Frustrating spins 1/2 and 1 on a pair of butterflies linked at the wing tips

Sites 1, 2, 3, 4, 6, 7, 8 have spin s = 1; site 5 has spin s = 1/2. H = Σ J Sᵢ·Sⱼ over 12 bonds:
J = 2 on 5–7, 5–8
J = 1 on 1–3, 1–4, 2–3, 2–4, 3–7, 4–8, 5–6
J = x on 1–2, 6–7, 6–8
As x rises from 0, bound the first point x* at which the ground state's total spin changes.

Bounds are rounded outwards (lower ones down, upper ones up), and the intercepts and slopes of the states' lines are rounded up. Percentages come from the printed bounds.

Write H = A + xB. For x ≤ 0, Lieb–Mattis applies to the sublattices {1,2,6,7,8} and {3,4,5}, of spins 5×1 = 5 and 2×1 + 1/2 = 5/2, so S = 5/2. Let E be the lowest energy with S = 5/2, and F that of the other 7 sectors. Certified diagonalization (<0.1 s) gives, at x = 0:
S | multiplets | energy ≥ | slope ⟨B⟩ ≤
1/2 | 127 | −10.323 | −1.229
3/2 | 196 | −10.683 | 0.558
5/2 | 189 | −11.135 | 2.771
7/2 | 133 | −9.033 | 2.763
9/2 | 70 | −6.128 | 2.815
11/2 | 27 | −2.358 | 2.866
The 2 sectors left out have energy ≥ 2.334.

Split B into solvable pieces, with S(…) summing spins:
  S₆·S(7,8) ≥ −1×(2 + 1) = −3
  S₁·S₂ ≥ −1×(1 + 1) = −2
So B ≥ −3 − 2 = −5. By Weyl, F ≥ −10.683 − 5x while E's state at x = 0 gives E ≤ −11.134 + 2.771x, so x* ≥ 0.451/7.771 ≥ 0.0580.

E and F are concave, so they lie above their chords and below their states' lines ⟨A⟩ + x⟨B⟩. The spin holds while one of E's lines is under F's chords, and has changed once one of F's lines is under E's chords. A coarse scan first finds the spin changed at x = 0.5, so start there.
x = 0.5: E ≥ −9.856 with line −10.931 + 2.153x, and F ≥ −11.077 (S = 1/2) with line −10.233 − 1.686x.
  −11.134 + 2.771x minus F's chord is −0.451 at 0 and 1.3285 at 0.5, so x* ≥ 0.5×0.451/1.7795 ≥ 0.126.
  −10.233 − 1.686x minus E's chord is 0.902 at 0 and −1.22 at 0.5, so x* ≤ 0.5×0.902/2.122 ≤ 0.213.
x = 0.15: E ≥ −10.725 with line −11.127 + 2.688x, and F ≥ −10.63 (S = 3/2) with line −10.656 + 0.183x.
  [0, 0.15] is safe: at worst, at 0.15, −10.723 < −10.630.
  −11.127 + 2.688x minus F's chord is −0.0938 at 0.15 and 1.294 at 0.5, so x* ≥ 0.15 + 0.35×0.0938/1.3878 ≥ 0.173.
  −10.656 + 0.183x minus E's chord is 0.09645 at 0.15 and −0.7085 at 0.5, so x* ≤ 0.15 + 0.35×0.09645/0.80495 ≤ 0.192.
x = 0.2: E ≥ −10.591 with line −11.1207 + 2.649x, and F ≥ −10.6225 (S = 3/2) with line −10.6401 + 0.0886x.
  −11.1207 + 2.649x minus F's chord is −0.09335 at 0.15 and 0.0316 at 0.2, so x* ≥ 0.15 + 0.05×0.09335/0.12495 ≥ 0.1873.
  −10.6401 + 0.0886x minus E's chord is 0.09819 at 0.15 and −0.03138 at 0.2, so x* ≤ 0.15 + 0.05×0.09819/0.12957 ≤ 0.1879.

So 0.1873 ≤ x* ≤ 0.1879. The width is 0.32% of the lower end, and Weyl's bound reached 31% of that end. To first order in x, S = 1/2 would cross at (−10.323 + 11.135)/(2.771 + 1.229) ≈ 0.203. Classical spins start to cant near 0.200. Further diagonalization finds a ground state with S = 3/2 at x = 0.189; S = 1/2 at x = 0.5, 1, 1.5 and 2; S = 3/2 at x = 3, 5 and 10.